The one-dimensional exponential model of Li₂²⁺

Four electrons on a continuous line repel by w(r) = exp(−r/2), in atomic units. Fixed nuclei of charges 3 and 3 at x = −1.5 and 1.5 attract each with v(x) = −3 exp(−|x + 1.5|/2) − 3 exp(−|x − 1.5|/2). E is the lowest singlet, and E′ the second singlet. Nuclear repulsion is not included.

Bounds, including those on v, orbital energies and Onsager's cost, are rounded outwards (lower ones down, upper ones up). Gaps and the percentage recovered come from the printed numbers.

Cutting the line at ±11 with Neumann conditions can only lower E, and v ≥ −0.032 outside. With one, two, three or four electrons out there, their repulsion dropped and the rest bounded as below, the energy is at least −7.295 − 0.032 = −7.327, −5.452 − 2 × 0.032 = −5.516, −2.965 − 3 × 0.032 = −3.061 or −4 × 0.032 = −0.128. So a lower bound for |x| < 11 holds on the whole line, up to −7.327.

At the nuclei, v(1.5) = −3 exp(−1.5) − 3 = −3.669. Inside the cuts, orbitals 1 to 6 have energies of at least −2.965, −2.667, −1.876, −1.298, −0.878, −0.511. Dropping w gives E ≥ −2 × 2.965 − 2 × 2.667 = −11.264.

Onsager: w is positive definite, so the four electrons with countercharges 1.6 and 1.6 at −1.5 and 1.5 have energy ≥ 0, self-terms included. In place of their repulsion, v becomes −1.4 exp(−|x + 1.5|/2) − 1.4 exp(−|x − 1.5|/2), at a cost of ½(4 + 1.6² + 1.6²)w(0) + 2.56w(3) ≤ 5.132. The new levels inside the cuts give E ≥ −2 × 1.331 − 2 × 1.048 − 5.132 = −9.890, recovering 54% of w's effect (about 2.54).

A preliminary trial state gives E ≤ −8.71. Bazley's inequality w ≥ P[P(w + c)⁻¹P]⁻¹P − c holds for any projection P and shift c > 0. If P keeps the orbital products with energy under the cutoff −8.71 + 6c, all others stay at or above −8.71, and a finite matrix gives the bound. Projected singly, the pairs in the orbitals (1,1,2,2), even or odd under exchange, would trade means for harmonic means:
pair | number | ⟨w⟩ | 1/⟨1/(w + 0.15)⟩ − 0.15
(1,1) even | 1 | 0.554 | 0.466
(1,2) odd | 3 | 0.501 − 0.183 ≈ 0.318 | 0.279
(1,2) even | 1 | 0.501 + 0.183 ≈ 0.684 | 0.628
(2,2) even | 1 | 0.491 | 0.364
First order is about −11.264 + 0.554 + 3 × 0.318 + 0.684 + 0.491 ≈ −8.581. The cutoff −7.81 keeps 44 singlets and gives −8.741. The best trial state's main configurations in the first eight orbitals have these uncertified weights.
orbitals | energy | in that matrix's lowest state | in the best trial state
(1,1,2,2) | −2 × 2.965 − 2 × 2.667 = −11.264 | 0.8937 | 0.8920
(1,2,2,3) | −2.965 − 2 × 2.667 − 1.876 = −10.175 | 0.0647 | 0.0628
(1,1,2,4) | −2 × 2.965 − 2.667 − 1.298 = −9.895 | 0.0376 | 0.0391
(1,2,2,5) | −2.965 − 2 × 2.667 − 0.878 = −9.177 | 0.0016 | 0.0020
(1,1,3,3) | −2 × 2.965 − 2 × 1.876 = −9.682 | 0.0015 | 0.0019
(1,2,3,4) | −2.965 − 2.667 − 1.876 − 1.298 = −8.806 | 0.0004 | 0.0004
(1,2,3,6) | −2.965 − 2.667 − 1.876 − 0.511 = −8.019 | 0.0001 | 0.0002
all others | – | 0.0004 | 0.0016

Rayleigh–Ritz with walls at ±11 gives upper bounds, and gaps are relative to w's effect, 2.54.
c | cutoff | Neumann states | lower | upper | gap | time
0.15 | −7.81 | 44 | −8.741 | −8.716 | 0.98% | 80 ms
0.3 | −6.91 | 114 | −8.731 | −8.719 | 0.47% | 0.10 s
0.7 | −4.51 | 719 | −8.7236 | −8.7201 | 0.14% | 0.52 s
At the fixed cutoff −6.91, c = 0.015 gives −8.7383, c = 0.15 gives −8.7329, c = 0.3 gives −8.7302 and c = 0.33 gives only the omitted states' −6.91 − 6 × 0.33 = −8.89. Altogether −8.7236 ≤ E ≤ −8.7201.

The same method encloses the other state.
state | bound without w (inside the cuts) | main orbitals and weight | lower | upper | minus E
second singlet | −10.473 | (1,1,2,3), 77% | −7.9300 | −7.9273 | [0.7901, 0.7963]

Moving the two nuclei gives:
distance | nuclear repulsion | that plus E | E′ − E
2 | 9w(2) = 3.3109 | [−6.3448, −6.3407] | [0.7972, 0.8065]
2.5 | 9w(2.5) = 2.5785 | [−6.5883, −6.5845] | [0.7980, 0.8066]
3 | 9w(3) = 2.00817 | [−6.7155, −6.7119] | [0.7901, 0.7963]
3.5 | 9w(3.5) = 1.5640 | [−6.7838, −6.7779] | [0.7776, 0.7880]
4.5 | 9w(4.5) = 0.9486 | [−6.8429, −6.8366] | [0.7699, 0.7850]
The total falls at each step outwards.